A Landau-level droplet of six spin-polarized fermions at L = 28 with Gaussian repulsion: bounds from smaller clusters

Six spin-polarized fermions in the plane are restricted to one Landau level, with orbitals of angular momentum 0, 1, 2, … and total angular momentum L = 28, which leaves 71 states. A pair of relative angular momentum m (odd) has the energy V_m = (9/10)^m, as for a Gaussian potential in the lowest level. Bound the least interaction energy E.

Bounds are rounded outwards (lower ones down, upper ones up), the certificate's constant down, and the first term of each S(x) up. Gaps come from the printed numbers.

The energy is Σ V_m n_m, where n_m ≥ 0 is the mean number of pairs with that m, so conditions on the n_m bound it from below. The m of the 15 pairs sum to 6/2 times the part of L that isn't in the centre of mass, so Σ m n_m ≤ 6·28/2 = 84, a mean m ≤ 28/5. The optimum, on the convex hull of V_m, is n₅ = 10.5 and n₇ = 4.5, with V₅ ≈ 0.5905 and V₇ ≈ 0.4783, so E ≥ 10.5·0.5905 + 4.5·0.4783 → 8.35.

The guiding-centre structure factor at wave number √x is a mean square. Averaged over directions, that says S(x) = 3 exp(x/2) + Σ n_m L_m(x) ≥ 0, with Laguerre's L_m. With the first term rounded up, that optimum has S(0.6) ≈ 4.05 + 10.5·(−0.534) + 4.5·(−0.504) ≈ −3.8. Imposing it at 19 points up to x = 5 gives 8.70, at n₁ ≈ 3.47, n₃ ≈ 0.432, n₅ ≈ 1.24, n₇ ≈ 7.86 and n₉ ≈ 2.01 (rounded afterwards). The rounded certificate is V_m ≥ 0.8925 − 0.05 m + 0.12 L_m(0.5) + 0.0021 L_m(3) + 0.00046 L_m(4) for m = 1, 3, …, 27, so E ≥ 15·0.8925 − 0.05·84 − 0.12·3.86 − 0.0021·13.45 − 0.00046·22.17 ≥ 8.68. The unrounded certificate, which isn't printed, proves the stronger 8.70.

Clusters give another bound. Let e_k(M) be the least energy of k particles with angular momentum M. Any k of the six have the same energy per pair as the whole, and a mean internal M ≤ 28(k − 1)/5, so the lower convex hull of e_k over all M ≤ 28 bounds that energy. Only M near the mean are listed, but the hull also takes in the others, bounded by diagonalization or by the hull for k − 1.
k = 3, mean M ≤ 56/5: for M = 7 to 16, e₃ ≥ 2.1501, 2.0288, 1.8906, 1.8762, 1.7532, 1.6209, 1.6209, 1.5152, 1.3897, 1.3897. The hull rests on M = 9 and 12, so E ≥ (15/3)·[(4/15)·1.8906 + (11/15)·1.6209] ≥ 8.46.
k = 4, mean M ≤ 84/5: for M = 12 to 21, e₄ ≥ 4.0653, 3.9292, 3.7809, 3.7142, 3.5895, 3.4681, 3.3299, 3.2917, 3.1792, 3.068. The hull rests on M = 14 and 18, so E ≥ (15/6)·[(3/10)·3.7809 + (7/10)·3.3299] ≥ 8.66.
k = 5, mean M ≤ 112/5: for M = 18 to 27, e₅ ≥ 6.4966, 6.3507, 6.1757, 6.1061, 5.9525, 5.7996, 5.6774, 5.5188, 5.4584, 5.331. The hull rests on M = 20 and 25, so E ≥ (15/10)·[(13/25)·6.1757 + (12/25)·5.5188] ≥ 8.79.

From above, the best single configuration, in the orbitals 2, 3, 4, 5, 6, 8, has n₁, n₃, …, n₁₅ ≈ 3.51, 2.56, 2.78, 2.65, 1.98, 1.10, 0.42, 0 and, from all its unrounded n_m, E ≤ 9.16. Diagonalization gives 3.01, 3.52, 2.49, 1.99, 1.42, 1.38, 0.88, 0.29 and E ≤ 8.97.
bound | largest matrix | E ≥ | gap/8.97 | time
pairs | 1 | 8.35 | 6.9% | –
pairs and S(x) | 1 | 8.70 | 3.0% | 6 ms
k = 3 | 21 | 8.46 | 5.7% | 20 ms
k = 4 | 108 | 8.66 | 3.5% | 30 ms
k = 5 | 141 | 8.79 | 2.0% | 50 ms

For L = 25 to 30, the best of these methods, rerun at each L, put E in [9.26, 9.38], [9.10, 9.22], [8.94, 9.02], [8.79, 8.97], [8.63, 8.79], [8.47, 8.61]. So it falls strictly on reaching L = 26, 27 and 30, where the lowest state can't be a centre-of-mass excitation.